A ±J spin glass on the triangular lattice, repeating every 16 sites

The infinite triangular lattice consists of the integer points (x, y), with metric R² = x² + xy + y². Spins σ = ±1 have H = −Σ J σσ′, with bonds on the pairs at R² = 1. The couplings have periods (4,0) and (0,4). Counting x from 0 along each row, the rows y = 0 to 3 of a cell are abcd, efgh, ijkl, mnop. Two letters name a bond, which may cross into the next cell. Unless listed, J = 1.

Sample 1: J = −1 on ab, ad, bn, cg, dh, dp, ef, eh, el, gj, gk, hk, ij, kn, ko, mn.
Sample 2: J = −1 on ab, bf, cf, ef, ij, jm, kn, mn.
Sample 3: J = −1 on am, be, bo, cd, cf, dm, ei, gj, gk, hk, il, jn, kl, lp, mn, mp, no.
Sample 4: J = −1 on ah, am, be, bf, bn, cg, eh, fg, fi, gh, gk, il, ip, jm, jn, lp, mn, no.

Bound each sample's ground-state energy per cell, E₀, over all configurations of the infinite lattice.

Per cell, E = −S + 2W, where S is the sum of the strengths |J|, and W is that sum over the broken (positive) terms. A loop with a negative product of J is frustrated: it must break a bond. If such loops are weighted so that those through each term add to at most its strength, their total weight is at most W. Those tried here repeat no letter, and loops must close in the infinite lattice.

Sample 1 has S = 48. Its shortest candidates have 3 terms (abe, adm, aeh, amn, bef, bno, cdg, cdp, cfg, dgh, dmp, efi, eil, fgj, fij, hkl, ijm, jkn, jmn, klo), and the best weights give W ≥ 11. Breaking ae, am, bn, dg, dp, ef, el, fg, ij, jn, kl in every cell would pay for these, but gives abon no break. Allowing up to 4, 5 terms (44, 90 candidates) gives 23/2, 12.
The certificate puts weight 1 on aeh, adm, bef, cfg, cdp, dgh, eil, fij, hkl, jmn, bcon, abokn. So E₀ ≥ −48 + 2·12 = −24.
Setting σ = +1 only on a, e, j, k, n breaks ah, am, be, cg, dh, dp, ei, fj, jm, kl, kn, no, so W = 12 and E₀ = −24. The shortest loops proved 92% of W. A ground state can break terms with spare strength only at zero density, and here these are gj, gk, im, ip, jk, lo, lp, mp, op.

Sample 2 has S = 48. Its shortest candidates have 3 terms (abe, abn, amn, cfg, efi, fij, jkn, kno), and the best weights give W ≥ 5. Breaking ae, an, cf, fi, kn in every cell would pay for these, but gives abeh no break. Allowing up to 4, 5 terms (24, 58 candidates) gives 11/2, 6.
The certificate puts weight 1 on amn, abe, efi, kno, bcgf, cdgjf. So E₀ ≥ −48 + 2·6 = −36.
Setting σ = +1 only on a, e, f, i, m, and reversing all spins with each step of (4,0), breaks an, be, ef, fg, fj, kn, so W = 6 and E₀ = −36. The shortest loops proved 83% of W.

Sample 3 has S = 48. Its shortest candidates have 3 terms (abe, bcf, bco, bef, cdg, cdp, cfg, efi, fgj, imp, jkn, klo, kno, lop), and the best weights give W ≥ 8. Breaking bc, be, cd, ei, fg, im, kn, lo in every cell would pay for these, but gives efil no break. Allowing up to 4, 5 terms (34, 80 candidates) gives 17/2, 9.
The certificate puts weight 1 on abe, bcf, cdg, efi, fgj, jkn, klo, dmip, ijmpl. So E₀ ≥ −48 + 2·9 = −30.
Setting σ = +1 only on c, i, j, k, m, o, p breaks bc, be, cg, dp, fi, fj, kn, lo, mp, so W = 9 and E₀ = −30. The shortest loops proved 89% of W. Strength is spare on ad, ah, am, an, bn, bo, co, cp, dh, eh, el, gh, gk, hk, hl, mn, no, op.

Sample 4 has S = 48. Its shortest candidates have 3 terms (abe, abn, adh, adm, bcf, cdg, dgh, efi, ehl, eil, fgj, fij, gjk, ijm, ilp, imp, jkn, jmn, kno, lop), and the best weights give W ≥ 11. Breaking ab, ad, bc, dg, el, fi, gj, jm, kn, lp, mp in every cell would pay for these, but gives bfco no break. Allowing up to 4, 5 terms (44, 92 candidates) gives 23/2, 12.
The certificate puts weight 1 on abn, adm, dgh, ehl, fij, gjk, imp, jmn, kno, lop, bcfe, bfgco. So E₀ ≥ −48 + 2·12 = −24.
Setting σ = +1 only on a, e, g, i, n breaks ab, ad, bf, dg, ef, el, gj, ij, im, jm, kn, lp, so W = 12 and E₀ = −24. The shortest loops proved 92% of W. Strength is spare on ae, ah, cd, cp, dp, ei, hk, il, kl.

All this took 0.4 s, with the cell's loops already listed.